C–H stretches of methyl vinyl ether with 3 quanta

In methyl vinyl ether (SMILES C=COC), with the dihedral C–C–O–C near 0°, take 3 C–H bonds that share their C atom, namely those of the CH₃ group, and no other motion. With Δrᵢ a bond's extension and Morse parameters a = (1.93, 1.97, 1.97) Å⁻¹, let xᵢ = aᵢΔrᵢ ∈ ℝ, pᵢ = −i∂/∂xᵢ and yᵢ = 1 − exp(−xᵢ). Masses, angles and B3LYP/def2-SVP force constants, rounded, give in cm⁻¹

H = 67.5p₁² + 70.4(p₂² + p₃²) − 3.52(p₁p₂ + p₁p₃) − 3.45p₂p₃ + 36600y₁² + 33200(y₂² + y₃²) + 390(y₁y₂ + y₁y₃) + 520y₂y₃.

With eigenvalues E₀ ≤ E₁ ≤ … counted by multiplicity, enclose the cluster E₁₀ to E₁₉, in which the bonds share 3 quanta. All claims are about this model, not about experiment.

Bounds, including derived ones and the highest Ritz value, are rounded outwards (lower ones down, upper ones up), and the fraction paid for each cross term is rounded up. Percentages come from the printed numbers.

Uncoupled, the Morse levels are 3143.565(v + ½) − 67.5(v + ½)² for bond 1 and 3057.633(v + ½) − 70.4(v + ½)² for bonds 2, 3. In products of those states the cluster's diagonal energies are 13201.0 for |300⟩; 13381.0 for |210⟩, |201⟩; 13283.6 for |120⟩, |102⟩; 13425.5 for |111⟩; 12908.9 for |030⟩, |003⟩; 13192.7 for |021⟩, |012⟩. Moving one quantum gives elements such as ⟨300|H|210⟩ = −46.5, ⟨210|H|201⟩ = −23.7, ⟨210|H|120⟩ = −53.7, ⟨210|H|111⟩ = −39.4 and ⟨120|H|111⟩ = −32.3; for harmonic bonds 1 and 2 with a single quantum it would be −1.76·22.49 + 195/22.49 = −30.9, where 22.49 is the geometric mean of √(36600/67.5) and √(33200/70.4). The eigenvalues of this block are the usual local-mode estimate, and are not bounds.

To count levels, pay for each cross term out of its two squares (2|ab| ≤ a² + b²). That leaves (0.948, 0.949, 0.949) of the pᵢ² terms and (0.988, 0.986, 0.986) of the yᵢ² terms, so H is at least a sum of Morse oscillators with levels 3042.321(v + ½) − 63.99(v + ½)² for bond 1 and 2957.719(v + ½) − 66.8096(v + ½)² for bonds 2, 3. It gives E₁₀ ≥ 12500.9, which is 391 too low. But it has just 20 states with at most 3 quanta, and the lowest of the others, |004⟩, proves E₂₀ ≥ 14924.1.

That is 1455 above the highest Ritz value in those 20 products, 13468.80, so Temple's inequality, with that Ritz vector's variance, gives E₁₉ ≥ 13457.59. For the other levels it would divide by spacings inside the cluster. Lehmann's method needs only the outer gap: if (H − λ)(H − 14924.1) is negative on a j-dimensional space, then E_(20−j) > λ. The table gives the distance between Lehmann's and Ritz's bounds before rounding (but with their floating-point margins), for three levels and for the widest in the cluster, which is also given relative to the cluster's spread of 575.

quanta in the basis | functions | E₀ | E₁₀ | E₁₉ | widest | widest/spread | time
≤ 3 | 20 | 0.0053 | 11 | 11 | 19 | 3.3% | 50 ms
≤ 5 | 56 | 7.2×10⁻⁵ | 1.8 | 1.7 | 3.2 | 0.56% | 100 ms
≤ 7 | 120 | 2.5×10⁻⁶ | 0.043 | 0.038 | 0.051 | 0.0089% | 200 ms
≤ 9 | 220 | 9.2×10⁻⁷ | 0.0020 | 0.0012 | 0.0020 | 0.00035% | 800 ms

The best enclosures are 4576.86627 ≤ E₀ ≤ 4576.86628 and the following. The last column is the Ritz state's weight on products with all quanta in one bond, uncertified.

level | enclosure | block's eigenvalue | which is | weight
E₁₀ | [12891.4172, 12891.4193] | 12895.07 | too high | 0.95
E₁₁ | [12895.0654, 12895.0675] | 12898.61 | too high | 0.97
E₁₂ | [13129.9219, 13129.9240] | 13134.46 | too high | 0.08
E₁₃ | [13169.0878, 13169.0896] | 13173.09 | too high | 0.75
E₁₄ | [13226.2355, 13226.2373] | 13229.16 | too high | 0.03
E₁₅ | [13259.7365, 13259.7382] | 13263.47 | too high | 0.15
E₁₆ | [13277.8745, 13277.8760] | 13281.13 | too high | 0.003
E₁₇ | [13386.6017, 13386.6033] | 13389.33 | too high | 0.06
E₁₈ | [13423.8331, 13423.8343] | 13426.24 | too high | 0.0007
E₁₉ | [13465.9244, 13465.9257] | 13468.43 | too high | 0.01

The same calculation encloses the lower clusters. The lowest 3 levels of a cluster span [142.23, 142.24] with 1 quantum, [160.32, 160.33] with 2 and [238.50, 238.51] with 3. So for these C–H bonds the span provably grows from 1 to 3 quanta.

Gaps and ratios use the printed bounds unless stated. Intermediate decimals and uncertified values are each rounded from full precision.